Ising model on the close-packed bilayer, with J₁, J₁′, J₃′ and h

The infinite close-packed bilayer consists of the integer points (x, y, z) with z = 0 or 1 and x − y ≡ z mod 3, with metric R² = x² + xy + y² + 2z². Each site has a spin σ = ±1, and H = Σ J σᵢσⱼ − Σ h σᵢ, counting each pair once, with couplings labelled by symmetry class.

class | R² | example | pairs per site
1 | 3 | (0,0,0) to (1,1,0), Δz = 0 | 3
1′ | 3 | (0,0,0) to (1,0,1), Δz = ±1 | 3/2
3′ | 9 | (0,0,0) to (2,1,1), Δz = ±1 | 3

Bound the ground-state energy per site, E₀, for (J₁, J₁′, J₃′, h) = (3, 2, −1, 1), (20, 21, −20, 112), (6, 3, −2, 28), (4, −3, 1, 6), (20, 4, 6, 27) and (3, −2, 1, 8).

With spatial averages M = ⟨σ⟩ and C = ⟨σᵢσⱼ⟩, the energy per site is E = 3J₁C₁ + (3/2)J₁′C₁′ + 3J₃′C₃′ − hM. An inequality that holds in every state of a small cluster can be averaged over all the cluster's symmetry images. That makes it a linear constraint on these moments in any configuration, periodic or not. Below, a, b, c, … are the values on a cluster's sites, in order, and brackets give the classes of their pairs. Each step adds a constraint that the last optimum violates, and minimizes E again. The steps were picked from a wider search, with the final certificate known.

For (3, 2, −1, 1), E = −M + 9C₁ + 3C₁′ − 3C₃′. Term by term, E ≥ −16 at the moments (M, C₁, C₁′, C₃′) = (1, −1, −1, 1).
On the pair a (0,0,0), b (1,0,1) [in class 1′], L₁ = ⟨(1−a)(1−b)⟩ = 1 − 2M + C₁′ ≥ 0. It was −2 at the last optimum; now linear programming gives E ≥ −15 at (0, −1, −1, 1).
On the equilateral triangle a (0,0,0), b (1,1,0), c (−1,2,0) [all pairs in class 1], ⟨(a+b+c)²⟩ = 3 + 6C₁ ≥ 1, as the sum is odd, so L₂ = 1 + 3C₁ ≥ 0. It was −2; now E ≥ −9 at (0, −1/3, −1, 1).
On (0,0,0), (−1,2,0), (2,1,1) [ab in class 1; ac, bc in 3′], (a+b−c)² ≥ 1 gives L₃ = 1 + C₁ − 2C₃′ ≥ 0. It was −4/3; now E ≥ −7 at (0, −1/3, −1, 1/3).
On (0,0,0), (1,1,0), (1,0,1) [ab in 1; ac, bc in 1′], (a+b+c)² ≥ 1 gives L₄ = 1 + C₁ + 2C₁′ ≥ 0. It was −4/3; now E ≥ −16/3 at (1/3, −1/3, −1/3, 1/3).
On the regular tetrahedron a (2,−1,0), b (0,0,0), c (1,1,0), d (1,0,1) [ab, ac, bc in 1; ad, bd, cd in 1′], ⟨(a+b+c+d−1)²⟩ = 5 − 8M + 6C₁ + 6C₁′ ≥ 1, so L₅ = 2 − 4M + 3C₁ + 3C₁′ ≥ 0. It was −4/3; now E ≥ −5 at (0, −1/3, −1/3, 1/3).
The certificate is E + 5 = (15/8)L₂ + (3/2)L₃ + (9/8)L₄ + (1/4)L₅, in which no term is negative. From above, a search of periodic cells suggests σ = −1 only where y + 2z ≡ 0, 1 mod 4 (8-site cell). Per cell 16 of 24, 8 of 12 and 8 of 24 pairs are antiparallel, which matches the optimum, so E₀ = −5.
Relative to the ordering energy (a uniformly random configuration’s energy minus this one’s), 5, the gap went 220%, 200%, 80%, 40%, 6.7%, 0, and dropping one constraint reopens it to 75% (L₂), 40% (L₃), 30% (L₄) or 6.7% (L₅). For general couplings the multipliers are (8J₁ − 2J₁′ + 4J₃′ − h)/8 on L₂, −3J₃′/2 on L₃, (6J₁′ − 3h)/8 on L₄ and h/4 on L₅. Varying J₁′ alone, the proof holds for 1/2 ≤ J₁′ ≤ 19/2.

For (20, 21, −20, 112), E = −112M + 60C₁ + (63/2)C₁′ − 60C₃′. With L₁ to L₅, E ≥ −241/2 at (1, −1/3, 1, 1/3).
On (0,0,0), (1,1,0) [in class 1], L₆ = ⟨(1−a)(1−b)⟩ = 1 − 2M + C₁ ≥ 0. It was −4/3; now E ≥ −86 at (1/2, 0, 0, 1/2).
On a (0,0,0), b (1,1,0), c (−1,2,0), d (0,3,0), e (1,0,1), f (−1,1,1), g (2,1,1), k (0,2,1), add these lines, whose means follow the arrows:
  −3(b + k) − 6(a + c + e + f) → −30M
  4(ac + ef) + 3(cd + eg) + ab + bc + ek + fk → 18C₁
  4af + ae + be + bk + cf + ck → 9C₁′
  −3(ag + cg + de + df) → −12C₃′
  ak + bf + ce − 3dg → 0, in a further class 2, with R² = 6
Over 2⁸ states the least sum is −19, so L₇ = 19 − 30M + 18C₁ + 9C₁′ − 12C₃′ ≥ 0. It was −2; now E ≥ −505/6 at (2/3, 1/3, 1/3, 2/3).
The certificate is E + 505/6 = (93/4)L₁ + (49/2)L₃ + 19L₆ + (11/12)L₇. Take σ = −1 only where 4x − y ≡ 0, 7 mod 18 (12-site cell). Per cell 12 of 36, 6 of 18 and 6 of 36 pairs are antiparallel, which matches the optimum, so E₀ = −505/6.
Relative to the ordering energy, 505/6, the gap went 43%, 2.2%, 0, and dropping one constraint reopens it to 12% (L₁), 9.7% (L₃), 7.5% (L₆) or 2.2% (L₇). The simpler choice of σ = +1 everywhere has moments (1, 1, 1, 1), so the certificate's nonzero term is L₇ = 4, and it lies (11/12)·4 = 11/3 above the lower bound.

For (6, 3, −2, 28), E = −28M + 18C₁ + (9/2)C₁′ − 6C₃′. With L₁ to L₇, E ≥ −101/6 at (1/3, −1/3, 1/9, 1/3).
On a (0,0,0), b (1,1,0), c (−1,2,0), d (0,3,0), e (1,0,1), f (−1,1,1), g (0,2,1), add:
  −2(d + e + f) − 4(b + c + g) − 6a → −24M
  3(bc + bd + cd + ef) + 2(ab + ac) → 16C₁
  2(ae + af + bg + cg + dg) − (be + cf) → 8C₁′
  −3(de + df) → −6C₃′
  2ag − (bf + ce) → 0, in class 2
Over 2⁷ states the least sum is −14, so L₈ = 7 − 12M + 8C₁ + 4C₁′ − 3C₃′ ≥ 0. It was −2/9; now E ≥ −199/12 at (1/3, −1/3, 1/6, 1/3).
On the sites of L₇, add:
  −9(a + b + c + e + f + k) → −54M
  4(ab + ac + bc + ef + ek + fk) + 3(bd + cd + eg + gk) → 36C₁
  4af + ae + be + bk + cf + ck − 3(bg + dk) → 3C₁′
  −3(ag + cg + de + df) → −12C₃′
  ak + bf + ce − 3dg → 0, in class 2
Over 2⁸ states the least sum is −31, so L₉ = 31 − 54M + 36C₁ + 3C₁′ − 12C₃′ ≥ 0. It was −5/2; now E ≥ −16 at (1/2, 0, 0, 1/3).
The certificate is E + 16 = (5/8)L₅ + (3/2)L₆ + (3/16)L₇ + (5/16)L₉. Take σ = −1 only where y + 2z ≡ 0 mod 4 (8-site cell). Per cell 12 of 24, 6 of 12 and 8 of 24 pairs are antiparallel, which matches the optimum, so E₀ = −16.
Relative to the ordering energy, 16, the gap went 5.2%, 3.6%, 0, and dropping one constraint reopens it to 3.6% (L₉). Dropping just L₅, L₆ or L₇ costs nothing. As C₁ = (1/4)L₅ − 2L₆ − (1/8)L₇ + (1/8)L₉, any configuration within ε of E₀ has −(4/3)ε ≤ C₁ ≤ (2/5)ε.

For (4, −3, 1, 6), E = −6M + 12C₁ − (9/2)C₁′ + 3C₃′. With L₁ to L₉, E ≥ −27/2 at (1/3, −1/3, 1, −1).
On the sites of L₄, (a+b−c)² ≥ 1 gives L₁₀ = 1 + C₁ − 2C₁′ ≥ 0. It was −4/3; now E ≥ −21/2 at (1/3, −1/3, 1/3, −1).
On the sites of L₃, (a+b+c)² ≥ 1 gives L₁₁ = 1 + C₁ + 2C₃′ ≥ 0. It was −4/3; now E ≥ −17/2 at (1/3, −1/3, 1/3, −1/3).
On the sites of L₅, ⟨(a+b+c−d−1)²⟩ = 5 − 4M + 6C₁ − 6C₁′ ≥ 1, so L₁₂ = 2 − 2M + 3C₁ − 3C₁′ ≥ 0. It was −2/3; now E ≥ −15/2 at (1/3, −1/3, 1/9, −1/3).
On the tetrahedron a (0,0,0), b (1,1,0), c (−1,2,0), d (0,−1,1) [ab, ac, bc in 1; ad in 1′; bd, cd in 3′], ⟨(a+b+c+d−1)²⟩ = 5 − 8M + 6C₁ + 2C₁′ + 4C₃′ ≥ 1, so L₁₃ = 2 − 4M + 3C₁ + C₁′ + 2C₃′ ≥ 0. It was −8/9; now E ≥ −97/14 at (1/7, −1/3, 5/21, −1/3).
On a (2,−1,0), b (0,0,0), c (3,0,0), d (−1,2,0), e (2,2,0), f (0,3,0), g (3,−1,1), k (1,0,1), l (−1,1,1), m (2,1,1), o (0,2,1), p (1,3,1), add:
  −2(g + k + l + m + o + p) → −12M
  2(gk + gm + kl + km + ko + lo + mo + mp + op) + ab + ac + bd + ce + df + ef → 24C₁
  −(ak + bk + cm + do + em + fo) → −6C₁′
  ao + bm + co + dm + ek + fk → 6C₃′
  2(go + kp + lm) − (ad + ae + bc + bf + cf + de) → 0, in a further class 3, with R² = 9
  2(gl + gp + lp) − 2(af + be + cd) → 0, in a further class 4, with R² = 12
Over 2¹² states the least sum is −12, so L₁₄ = 2 − 2M + 4C₁ − C₁′ + C₃′ ≥ 0. It was −4/21; now E ≥ −13/2 at (0, −1/3, 1/3, −1/3).
The certificate is E + 13/2 = (1/8)L₂ + (3/8)L₁₁ + (3/4)L₁₂ + (9/4)L₁₄. Take σ = −1 only where y ≡ 0, 1 mod 4 (8-site cell). Per cell 16 of 24, 4 of 12 and 16 of 24 pairs are antiparallel, which matches the optimum, so E₀ = −13/2.
Relative to the ordering energy, 13/2, the gap went 108%, 62%, 31%, 15%, 6.6%, 0, and dropping one constraint reopens it to 2.2% (L₁₁), 2.2% (L₁₂) or 6.6% (L₁₄). Dropping just L₂ costs nothing. For general couplings the multipliers are (8J₁ − J₁′ − 4J₃′ − 5h)/8 on L₂, (12J₃′ − 3J₁′ − 3h)/8 on L₁₁, (−3J₁′ − h)/4 on L₁₂ and (3J₁′ + 3h)/4 on L₁₄. Varying h alone, the proof holds for 3 ≤ h ≤ 31/5.

For (20, 4, 6, 27), E = −27M + 60C₁ + 6C₁′ + 18C₃′. With L₁ to L₁₄, E ≥ −85/3 at (1/9, −1/3, 1/9, −1/3).
On a cluster of 9 sites, optimized weights (not listed), checked on all 2⁹ states, give L₁₅ = 71 − 80M + 133C₁ + 16C₁′ + 64C₃′ ≥ 0. It was −16/9; now E ≥ −28 at (4/27, −1/3, 1/9, −7/27).
The certificate is E + 28 = (139/16)L₂ + 3L₁₃ + (3/16)L₁₅. Take σ = −1 only where x + y ≡ 0 mod 2 (4-site cell). Per cell 8 of 12, 4 of 6 and 8 of 12 pairs are antiparallel, and the moments are (0, −1/3, −1/3, −1/3), so E₀ = −28.
Relative to the ordering energy, 28, the gap went 1.2%, 0, and dropping one constraint reopens it to 24% (L₂), 2.5% (L₁₃) or 1.2% (L₁₅). The simpler choice of σ = −1 only where z ≡ 1 mod 2 (2-site cell) has moments (0, 1, −1, −1), so the certificate's nonzero terms are L₂ = 4, L₁₃ = 2 and L₁₅ = 124, and it lies (139/16)·4 + 3·2 + (3/16)·124 = 64 above the lower bound.

For (3, −2, 1, 8), E = −8M + 9C₁ − 3C₁′ + 3C₃′. With L₁ to L₁₅, E ≥ −133/23 at (5/23, −5/23, 7/23, −9/23).
On the rectangle a (2,−1,0), b (0,0,0), c (2,1,1), d (0,2,1) [ab, cd in 1; ac, bd in 2; ad, bc in 3′], ⟨(a+b+c+d−1)²⟩ = 5 − 8M + 4C₁ + 4C₃′ + 4C₂ ≥ 1, so 1 − 2M + C₁ + C₃′ + C₂ ≥ 0. On a (0,0,0), b (1,1,0), c (−1,2,0), d (1,0,1), e (0,2,1) [ab, ac, bc, de in 1; ad, bd, be, ce in 1′; ae, cd in 2], ⟨(a+b+c−d−e)²⟩ = 5 + 8C₁ − 8C₁′ − 4C₂ ≥ 1, so 1 + 2C₁ − 2C₁′ − C₂ ≥ 0. Adding these two cancels C₂ and leaves L₁₆ = 2 − 2M + 3C₁ − 2C₁′ + C₃′ ≥ 0. It was −2/23; now E ≥ −23/4 at (1/4, −1/4, 1/4, −1/4).
The certificate is E + 23/4 = L₁₂ + (9/8)L₁₃ + (3/8)L₁₄ + (3/8)L₁₆. Take σ = −1 only at (1,−2,0), (0,0,0), (3,0,0), (0,3,0), (1,4,0), (1,7,0), (0,−1,1), (1,0,1), (4,0,1), (7,0,1), (1,3,1), (1,6,1), with periods (4,4,0), (−4,8,0) (32-site cell). Per cell 60 of 96, 18 of 48 and 60 of 96 pairs are antiparallel, which matches the optimum, so E₀ = −23/4.
Relative to the ordering energy, 23/4, the gap went 0.57%, 0, and dropping one constraint reopens it to 4.3% (L₁₂), 9.6% (L₁₃), 0.87% (L₁₄) or 0.57% (L₁₆). As C₃′ = −1/4 − L₁₂ − (1/8)L₁₃ − (3/8)L₁₄ + (13/8)L₁₆, any configuration within ε of E₀ has −1/4 − ε ≤ C₃′ ≤ −1/4 + (13/3)ε.

The searches whose results were kept took 2 s.